The Neumann gap of a polyomino of 21 squares

· · A B · ·
C D E F G ·
· H · I J K
L M N O P ·
Q R S · · ·
· T U · · ·

With ∂ψ/∂n = 0 on the boundary of these 21 unit squares, the continuum −∇² has λ₁ = 0. Bound λ₂. Where is its eigenfunction steepest?

Bounds are rounded outwards (lower ones down, upper ones up). Widths come from the printed bounds.

Let m be the mean of ψ on a square. Over adjacent pairs, Σ(m − m′)² ≤ ∫|∇ψ|², and the variance within the squares is at most ∫|∇ψ|²/π². Adding the variances between and within them gives 1/λ₂ ≤ 1/a + 1/π², where a is the gap of the squares' graph Laplacian.

Dropping AB, EF, GJ, JP, LQ, MR and TU leaves a tree. Join every pair of squares by its path. By Cauchy–Schwarz, 21/a is at most the largest total length of the paths through one link.

link | smaller side | sizes | each side's summed distances to it | total length
NO | BFGIJKOP | 8, 13 | 15, 32 | 8×13 + 13×15 + 8×32 = 555
MN | ACDEHLM | 7, 14 | 14, 34 | 7×14 + 14×14 + 7×34 = 532
IO | BFGIJK | 6, 15 | 8, 46 | 6×15 + 15×8 + 6×46 = 486
HM | ACDEH | 5, 16 | 8, 49 | 5×16 + 16×8 + 5×49 = 453
DH | ACDE | 4, 17 | 4, 65 | 4×17 + 17×4 + 4×65 = 396
NS | QRSTU | 5, 16 | 6, 44 | 5×16 + 16×6 + 5×44 = 396
FI | BFG | 3, 18 | 2, 64 | 3×18 + 18×2 + 3×64 = 282
RS | QRT | 3, 18 | 2, 61 | 3×18 + 18×2 + 3×61 = 273
DE | AE | 2, 19 | 1, 83 | 2×19 + 19×1 + 2×83 = 223
IJ | JK | 2, 19 | 1, 66 | 2×19 + 19×1 + 2×66 = 189
AE | A | 1, 20 | 0, 102 | 20 + 102 = 122
CD | C | 1, 20 | 0, 85 | 20 + 85 = 105
JK | K | 1, 20 | 0, 85 | 20 + 85 = 105
BF | B | 1, 20 | 0, 83 | 20 + 83 = 103
FG | G | 1, 20 | 0, 83 | 20 + 83 = 103
QR | Q | 1, 20 | 0, 80 | 20 + 80 = 100
RT | T | 1, 20 | 0, 80 | 20 + 80 = 100
SU | U | 1, 20 | 0, 65 | 20 + 65 = 85
LM | L | 1, 20 | 0, 61 | 20 + 61 = 81
OP | P | 1, 20 | 0, 59 | 20 + 59 = 79

So a ≥ 7/185 and λ₂ ≥ 0.0376. The full Laplacian has the diagonal (2, 2, 1, 3, 3, 4, 2, 2, 3, 4, 1, 2, 4, 3, 3, 2, 2, 4, 3, 2, 2). With 0.159 taken off it, the pivots are 1.84, 1.30, 0.841, 1.65, 1.47, 1.70, 1.25, 0.688, 1.60, 1.18, −0.0078, 1.84, 128, 2.83, 4.20, 2.60, 1.18, 2.20, 1.88, 1.25, 0.0094. Only K's is negative, so a > 0.159 and λ₂ ≥ 0.156. From above, try a bilinear ψ with these corner values:

  ·   · −16 −16 −17   ·   ·
 −4  −5 −11 −15 −17 −18   ·
 −4  −2  −4 −13 −15 −17 −18
 19  12   8  −3 −11 −16 −19
 20  19  15   7  −9 −13   ·
 22  22  21  20   ·   ·   ·
  ·  24  24  23   ·   ·   ·

Summed from A to U, ∫|∇ψ|² = (94 + 16 + 24 + 262 + 400 + 48 + 28 + 1072 + 480 + 120 + 28 + 228 + 390 + 984 + 1144 + 160 + 40 + 168 + 712 + 40 + 60)/6 = 1083, ∫ψ² = (7612 + 9514 + 516 + 1216 + 4354 + 8124 + 10114 + 976 + 4200 + 7890 + 11038 + 11130 + 6756 + 2130 + 1132 + 5482 + 15520 + 13422 + 9274 + 18652 + 17454)/36 = 27751/6 and ∫ψ = 1/4. Without its mean, ψ gives λ₂ ≤ 0.235. On triangles of diameter h, Crouzeix–Raviart elements with Liu's correction, and conforming linear ones, give these lower and upper bounds:

h | edges | lower | upper | width/upper | time
1 | 141 | 0.179 | 0.237 | 24% | 9 ms
1/2 | 534 | 0.194 | 0.217 | 11% | 20 ms
1/4 | 2076 | 0.2002 | 0.2092 | 4.3% | 30 ms
1/8 | 8184 | 0.2028 | 0.2064 | 1.7% | 0.3 s (also bounding λ₃ to λ₆)

As the last mesh also gives λ₃ ≥ 0.382, the level is simple. An accurate trial state spends these percentages of its kinetic energy in each square, uncertified (rounding makes the sum 101%):

 ·  ·  1 <1  ·  ·
<1  6  5  1 <1  ·
 · 15  ·  7  2  1
 3  8 16 17  3  ·
 1  3 10  ·  ·  ·
 ·  1  1  ·  ·  ·

H, N and O take 48% of it, on 14% of the area.